Building a superpotential for a sum of inverse powers, one function at a time

In the continuum in three dimensions, H = −∇² + V(r) (ħ = 1, mass ½), with V(r) = −1/√r − 0.5/r. Bound the lowest level E with ℓ = 0 and with ℓ = 1 by factorizing H. Errors are relative to the binding energy.

Bounds are rounded outwards (lower ones down, upper ones up). Errors come from the printed numbers, unless stated otherwise.

For ℓ = 0 and any φ(r), let A = d/dr − 1/r + φ. On reduced radial functions H = A†A + L, where L = V + φ′ + 2φ/r − φ², so E ≥ inf L (Barta), as A†A ≥ 0. If the solution of Au = 0 has a finite norm and energy, it gives the upper bound ⟨L⟩. Maximizing inf L is a convex problem. Of 28 candidate terms, each step adds the one that does best and can be rounded and proved in interval arithmetic, with near ties going to the shorter formula. A few of the others, picked by rank, are compared with it, using unrounded and uncertified optima. The tables give each step's bounds, L at a few radii, and the time to round and prove the lower bound. Errors are measured from the middle of the node count's interval.

1. Alone, a constant leaves an error of 6.8%. Using 1/(10 + r) instead would make it 2.1 times as large, and using e^(−0.1r) instead would make it 2.3 times as large. With φ = 0.6, L = 0.7/r − 1/√r − 0.36 ≥ −0.718, tightest at r ≈ 2.0. Here u = r exp(−0.6r).
2. Adding 1/(2 + r) removes 94% of the error. That gain would be 95% as large with e^(−0.5r), 78% with r e^(−0.04r²) and under 1% with 1/r. With φ = 0.707 − 0.592/(2 + r), L = 0.914/r − 1/√r − 0.499849 − 1.184/(r(2 + r)) + 0.837088/(2 + r) + 0.241536/(2 + r)² ≥ −0.6747, tightest at r ≈ 0.95 and 3.6. Here u = r (2 + r)^(0.592) exp(−0.707r).
3. Adding r/√(0.25 + r²) removes 72% of the error. That gain would be 55% as large with 1/(0.5 + r), 24% with r e^(−0.2r) and under 1% with 1/r. With φ = 0.643 − 0.576/(2 + r) + 0.0581r/√(0.25 + r²), L = 0.786/r − 1/√r − 0.413449 + 0.1743/√(0.25 + r²) − 0.0747166r/√(0.25 + r²) − 1.152/(r(2 + r)) + 0.740736/(2 + r) − 0.00337561r²/(0.25 + r²) + 0.0669312r/((2 + r)√(0.25 + r²)) + 0.244224/(2 + r)² − 0.0581r²/(0.25 + r²)^(3/2) ≥ −0.67276, tightest at r ≈ 2.8.
4. Adding r e^(−0.04r²) removes 43% of the error. That gain would be 95% as large with e^(−0.1r). With φ = 0.666 − 0.616/(2 + r) + 0.0513r/√(0.25 + r²) − 0.00348r e^(−0.04r²), φ′ = 0.616/(2 + r)² + 0.1026/(1 + 4r²)^(3/2) + 0.0001392(2r² − 25)e^(−0.04r²) and L ≥ −0.67243, tightest at r ≈ 0.69, 2.7 and 7.6.
5. Adding r/√(4 + r²) removes 35% of the error. That gain would be 99% as large with r e^(−0.5r). With φ = 0.675 − 0.641/(2 + r) + 0.0557r/√(0.25 + r²) − 0.0025r e^(−0.04r²) − 0.01237r/√(4 + r²), φ′ = 0.641/(2 + r)² + 0.1114/(1 + 4r²)^(3/2) + 0.0001(2r² − 25)e^(−0.04r²) − 0.04948/(4 + r²)^(3/2) and L ≥ −0.67228, tightest at r ≈ 1.1, 2.9 and 6.7.

A validated node count gives −0.671999972 < E < −0.671999971.
step | lower | error | upper | error | L(0.3) | L(1.2) | L(2.3) | L(4) | L(7) | time
1 | −0.718 | 6.8% | −0.6681 | 0.58% | 0.148 | −0.690 | −0.715 | −0.685 | −0.638 | 6 ms
2 | −0.6747 | 0.40% | −0.671962 | 0.0057% | −0.5853 | −0.6742 | −0.6738 | −0.6745 | −0.6700 | 20 ms
3 | −0.67276 | 0.11% | −0.6719954 | 0.00068% | −0.67235 | −0.67253 | −0.67264 | −0.67206 | −0.66596 | 50 ms
4 | −0.67243 | 0.064% | −0.6719988 | 0.00017% | −0.67057 | −0.67213 | −0.67238 | −0.67205 | −0.67235 | 80 ms
5 | −0.67228 | 0.042% | −0.67199908 | 0.00013% | −0.67199 | −0.67227 | −0.67223 | −0.67219 | −0.67226 | 0.1 s

Refitting without one term multiplies the final unrounded error by 41 (a constant), 20 (1/(2 + r)), 7.9 (r/√(0.25 + r²)), 1.9 (r e^(−0.04r²)) and 1.6 (r/√(4 + r²)). At step 5 the dual optimum (uncertified), the lowest-energy distribution that these terms can't rule out, puts probabilities 0.023, 0.340, 0.564 and 0.073 at r ≈ 0.312, 1.17, 3.00 and 6.48. Its ⟨r⟩ ≈ 2.57 and ⟨V⟩ ≈ −0.992 compare with the true 2.57 and −0.990.

For ℓ = 1, L = V + φ′ + 4φ/r − φ².

1. Alone, a constant leaves an error of 3.6%. Using 1/(20 + r) instead would make it 2.3 times as large, and using e^(−0.05r) instead would make it 2.6 times as large. With φ = 0.4, L = 1.1/r − 1/√r − 0.16 ≥ −0.388, tightest at r ≈ 4.8. Here u = r² exp(−0.4r).
2. Adding 1/(5 + r) removes 97% of the error. That gain would be 97% as large with e^(−0.2r). With φ = 0.517 − 1.268/(5 + r), L = 1.568/r − 1/√r − 0.267289 − 5.072/(r(5 + r)) + 1.311112/(5 + r) − 0.339824/(5 + r)² ≥ −0.37477, tightest at r ≈ 3.3 and 8.1. Here u = r² (5 + r)^(1.268) exp(−0.517r).
3. Adding r e^(−0.5r) removes 53% of the error. That gain would be 66% as large with r/(4 + r²). With φ = 0.527 − 1.421/(5 + r) + 0.0114r e^(−0.5r), L = 1.608/r − 1/√r − 0.277729 − 5.684/(r(5 + r)) + 1.497734/(5 + r) + 0.057e^(−0.5r) − 0.0177156r e^(−0.5r) − 0.598241/(5 + r)² + 0.0323988r e^(−0.5r)/(5 + r) − 0.00012996r²e^(−r) ≥ −0.37457, tightest at r ≈ 3.6 and 12.

A validated node count gives −0.374393703 < E < −0.374393702.
step | lower | error | upper | error | L(1) | L(3.6) | L(5.8) | L(8.7) | L(10) | time
1 | −0.388 | 3.6% | −0.37348 | 0.24% | −0.060 | −0.381 | −0.386 | −0.373 | −0.366 | 5 ms
2 | −0.37477 | 0.10% | −0.3743895 | 0.0011% | −0.3355 | −0.37474 | −0.37466 | −0.37475 | −0.37463 | 20 ms
3 | −0.37457 | 0.047% | −0.37439288 | 0.00022% | −0.3570 | −0.37456 | −0.37448 | −0.37448 | −0.37452 | 40 ms

At step 3 the dual optimum (uncertified), the lowest-energy distribution that these terms can't rule out, puts probabilities 0.667 and 0.333 at r ≈ 3.92 and 11.8. Its ⟨r⟩ ≈ 6.54 and ⟨V⟩ ≈ −0.533 compare with the true 6.14 and −0.532.

These factorizations alone put the excitation energy between 0.29742 and 0.29789.